The anatomy of a DQG certificate for BO₂⁻ with B–O1 at 2.1 Å, (12e, 10o)

The model geometry is linear, with these bond lengths in Å: each B–O 1.26. From there B–O1 is set to 2.1 Å, the pieces moving rigidly. H is the Coulomb Hamiltonian of 12 electrons in the 10 natural orbitals of a ¹A₁ CASSCF/cc-pVDZ solution, with 5 inner orbitals (5 a₁) kept full. This finite model is defined by its integrals in double precision, and its lower bounds say nothing about the continuum.

Orbitals (C2v labels; main atomic weights):
1 (b₁), 2 (b₂): O1 2pπ
3 (a₁): σ(B–O2); O2 2p 70%, B 2s 15%
4 (b₁), 5 (b₂): π(B–O2); O2 2p 78%, B 2p 20%
6 (a₁): σ(B–O1); O1 2p 44%, B 2s 32%
7 (a₁): σ*(B–O1); O1 2p 55%, B 2s 33%
8 (b₁), 9 (b₂): π*(B–O2); B 2p 66%, O2 2p 19%, non-valence 13%
10 (a₁): σ*(B–O2); B 2p 36%, B 2s 13%, O2 2s 13%, non-valence 26%

The determinant Φ with occupations |2222220000⟩ lies at −174.3135 hartree. E is H's lowest singlet eigenvalue, in millihartree (mEh) from there, and −E will be called the correlation energy. Which spin and symmetry blocks of the D, Q and G conditions carry the lower bound, and which squares hold its slack?

Energy bounds are rounded outwards (lower ones down, upper ones up). The gaps and percentages that follow come from the printed numbers, except the channels' shares in Φ and Ψ, which are rounded to add up to 100%.

⟨H⟩ is linear in the one- and two-electron density matrices (the moments), so its minimum under conditions that every state obeys is a lower bound, here certified in interval arithmetic. The minimizing moments are called the optimum. With annihilators a, occupations n = a†a and their total N, ⟨B†B⟩ ≥ 0 for any linear combination B of monomials aa (D), a†a† (Q) or a†a (G). For aaa (T1) or a†aa (T2), the three-electron terms cancel in ⟨B†B + BB†⟩ ≥ 0. T2′ is ⟨B†B + CC†⟩ ≥ 0, where C is of type a†aa and B adds single annihilators to it. The moments are spin-invariant, and obey the sum rules ⟨X(N − 12)⟩ = ⟨XS_z⟩ = 0 for X = 1 or a†a. So the 12 electrons form 21 singlet and 45 triplet pairs, and the 8 holes 10 and 18. The singlet operators are P(p,q) = (a_p↑a_q↓ + a_q↑a_p↓)/√2, P(p,p) = a_p↑a_p↓ and C(p,q) = (a†_p↑a_q↑ + a†_p↓a_q↓)/√2, and the triplets are represented by R(p,q) = a_p↑a_q↑ and M(p,q) = a†_p↑a_q↓. Each condition thus splits into a singlet and a triplet channel, which are matrices with a row for each operator.

Full CI (3,588 ¹A₁ functions) gives a state Ψ with the leading weights |2222220000⟩ 0.870, |2222202000⟩ 0.064, |2221120110⟩ 0.012, |2220220200⟩ 0.0080, |2222020020⟩ 0.0080, |2211220101⟩ 0.0049 and occupations 1.992, 1.992, 1.978, 1.958, 1.958, 1.852, 0.158, 0.047, 0.047, 0.020. Ψ proves E ≤ −177.597 and is numerically exact, so a lower bound's gap to that is its own slack. DQG gives E ≥ −197.9 in 0.6 s, a gap of 20.303 mEh, or 11% of the correlation energy.

The multipliers found write H − L = Σ w B†B, with L the bound and w ≥ 0 in mEh, up to the sum rules and the spin average. So in Φ the squares add up to −L = 197.9 mEh. These are the largest, with the leading terms of each normalized B (all such details are uncertified).
block | terms of B that annihilate Φ | its other terms | w | ⟨B†B⟩ in Φ | product
G singlet A₁ | 0.41 C(3,10) − 0.32 C(4,8) − 0.32 C(5,9) + … | −0.27 C(3,3) + 0.25 C(1,1) + 0.25 C(2,2) − 0.22 C(4,4) − 0.22 C(5,5) + … | 2215 | 0.035 | 77.5
G singlet A₁ | 0.60 C(3,10) + 0.44 C(6,7) − 0.22 C(4,8) + … | 0.19 C(3,3) − 0.19 C(1,1) − 0.19 C(2,2) + 0.16 C(7,6) + 0.11 C(4,4) + … | 1101 | 0.052 | 57.3
G triplet A₁ | 0.78 M(3,10) − 0.38 M(4,8) − 0.38 M(5,9) + … | −0.07 M(10,3) + 0.07 M(8,4) + 0.07 M(9,5) − 0.02 M(7,3) + … | 708 | 0.015 | 10.6
G singlet A₁ | 0.63 C(3,10) + 0.48 C(4,8) + 0.48 C(5,9) + … | −0.10 C(3,3) + 0.09 C(4,4) + 0.09 C(5,5) − 0.07 C(6,6) − 0.07 C(7,6) + … | 478 | 0.013 | 6.21
That is 77% of the sum.

In Ψ they add up to the gap, and the bound would be exact if every B annihilated Ψ. These are the largest there.
block | terms of B that annihilate Φ | its other terms | w | ⟨B†B⟩ in Ψ | product
G singlet A₁ | 0.60 C(3,10) + 0.44 C(6,7) − 0.22 C(4,8) + … | 0.19 C(3,3) − 0.19 C(1,1) − 0.19 C(2,2) + 0.16 C(7,6) + 0.11 C(4,4) + … | 1101 | 0.0022 | 2.42
G singlet A₁ | 0.41 C(3,10) − 0.32 C(4,8) − 0.32 C(5,9) + … | −0.27 C(3,3) + 0.25 C(1,1) + 0.25 C(2,2) − 0.22 C(4,4) − 0.22 C(5,5) + … | 2215 | 0.0011 | 2.44
G singlet A₁ | 0.37 C(10,10) − 0.35 C(6,7) + 0.33 C(7,10) + … | 0.39 C(3,3) − 0.13 C(7,6) − 0.11 C(4,4) − 0.11 C(5,5) − 0.09 C(6,6) + … | 261 | 0.0038 | 0.992
D singlet A₁ | 0.68 P(10,10) + 0.48 P(8,8) + 0.48 P(9,9) + … | 0.09 P(6,6) + 0.07 P(4,4) + 0.07 P(5,5) + 0.07 P(3,3) + 0.02 P(3,6) + … | 247 | 0.0027 | 0.667
That is 32% of the sum.

Each channel's share of those two sums, over all its squares before rounding, and the bound without it:
channel | rows | in Φ | in Ψ | E ≥ without it | factor on the gap
D singlet | 55 | 4% | 9% | −203.5 | ×1.28
D triplet | 45 | < 1% | 2% | −198.1 | ×1.01
Q singlet | 55 | 9% | 8% | −214.8 | ×1.83
Q triplet | 45 | < 1% | 9% | −207.2 | ×1.46
G singlet | 100 | 77% | 62% | −1732 | ×76.6
G triplet | 100 | 10% | 10% | −207.2 | ×1.46

Without the G singlet, the optimum violates G, for example on orbitals 1, 2 [O1 2pπ] and 3 [σ(B–O2)]. Take B₁ = n₃↓, B₂ = n₂↑ and B₃ = n₁↑.
rounded mean of | Ψ | optimum
B₁†B₁ = n₃↓ | 0.989 | 0.582
B₂†B₂ = n₂↑ | 0.996 | 0.530
B₃†B₃ = n₁↑ | 0.996 | 0.530
B₁†B₂ = n₂↑n₃↓ | 0.985 | 0.511
B₁†B₃ = n₁↑n₃↓ | 0.985 | 0.511
B₂†B₃ = n₁↑n₂↑ | 0.992 | 0.064
For B = B₁ − B₂ − B₃, the last column gives ⟨B†B⟩ = 0.582 + 0.530 + 0.530 − 2×0.511 − 2×0.511 + 2×0.064 = −0.274, against 1.025 in Ψ.

Without the Q singlet, the optimum violates Q, for example on orbitals 6 [σ(B–O1)] and 7 [σ*(B–O1)]. Take B₁ = a†₇↑a†₇↓ and B₂ = a†₆↑a†₆↓.
rounded mean of | Ψ | optimum
B₁†B₁ = (1−n₇↑)(1−n₇↓) = 1 − n₇↑ − n₇↓ + n₇↑n₇↓ | 0.914 | 0.838
B₂†B₂ = (1−n₆↑)(1−n₆↓) = 1 − n₆↑ − n₆↓ + n₆↑n₆↓ | 0.068 | 0.033
B₁†B₂ = a₇↓a₇↑a†₆↑a†₆↓ = a†₆↑a†₆↓a₇↓a₇↑ | −0.248 | −0.261
In the last column the cross term's size exceeds the Cauchy–Schwarz limit √(0.838×0.033) = 0.166. For B = B₁ + 3B₂, ⟨B†B⟩ = 0.838 + 9×0.033 − 6×0.261 = −0.431, against 0.038 in Ψ.

Without the Q triplet, the optimum violates Q, for example on orbitals 1, 2 [O1 2pπ]. For B = a†₁↑a†₂↑, B†B = (1−n₁↑)(1−n₂↑) = 1 − n₁↑ − n₂↑ + n₁↑n₂↑ has the rounded mean 0.000 in Ψ, but −0.013 in that optimum.

Without the G triplet, the optimum violates G, for example on orbitals 6 [σ(B–O1)] and 7 [σ*(B–O1)]. Take B₁ = a†₇↑a₇↓ and B₂ = a†₆↑a₆↓.
rounded mean of | Ψ | optimum
B₁†B₁ = (1−n₇↑)n₇↓ = n₇↓ − n₇↑n₇↓ | 0.007 | 0.022
B₂†B₂ = (1−n₆↑)n₆↓ = n₆↓ − n₆↑n₆↓ | 0.006 | −0.001
B₁†B₂ = a†₇↓a₇↑a†₆↑a₆↓ = a†₆↑a†₇↓a₇↑a₆↓ | −0.003 | −0.012
The last column's −0.001 for B₂ is already impossible, and the cross term makes it worse. For B = B₁ + 2B₂, ⟨B†B⟩ = 0.022 − 4×0.001 − 4×0.012 = −0.030, against 0.019 in Ψ.

Without the D singlet, the optimum violates D, for example on orbitals 6 [σ(B–O1)], 7 [σ*(B–O1)] and 8 [π*(B–O2)]. Take B₁ = a₆↓a₆↑, B₂ = a₇↓a₇↑ and B₃ = a₈↓a₈↑.
rounded mean of | Ψ | optimum
B₁†B₁ = n₆↑n₆↓ | 0.920 | 0.908
B₂†B₂ = n₇↑n₇↓ | 0.072 | 0.084
B₃†B₃ = n₈↑n₈↓ | 0.010 | 0.016
B₁†B₂ = a†₆↑a†₆↓a₇↓a₇↑ | −0.248 | −0.238
B₁†B₃ = a†₆↑a†₆↓a₈↓a₈↑ | −0.009 | −0.055
B₂†B₃ = a†₇↑a†₇↓a₈↓a₈↑ | 0.003 | −0.014
For B = B₁ + 3B₂ + 3B₃, the last column gives ⟨B†B⟩ = 0.908 + 9×0.084 + 9×0.016 − 6×0.238 − 6×0.055 − 18×0.014 = −0.202, against 0.170 in Ψ.

Dropping a single symmetry block of G gives these lower bounds, and factors on the gap.
symmetry | rows | singlet | triplet
A₁ | 34 | −1730 (×76.5) | −206.7 (×1.43)
A₂ | 18 | −203.4 (×1.27) | −197.9 (×1.00)
B₁ | 24 | −205.6 (×1.38) | −198.1 (×1.01)
B₂ | 24 | −205.6 (×1.38) | −198.1 (×1.01)

Adding three-index channels to DQG, one at a time:
added | rows | E ≥ | gap closed | seconds
T1 doublet | 330 | −189.92 | 39% | 1.3
T1 quartet | 120 | −196.00 | 9.4% | 0.7
T2′ doublet | 1010 | −178.892 | 94% | 10
T2′ quartet | 450 | −189.40 | 42% | 1.6
all four | 1910 | −178.892 | 94% | 12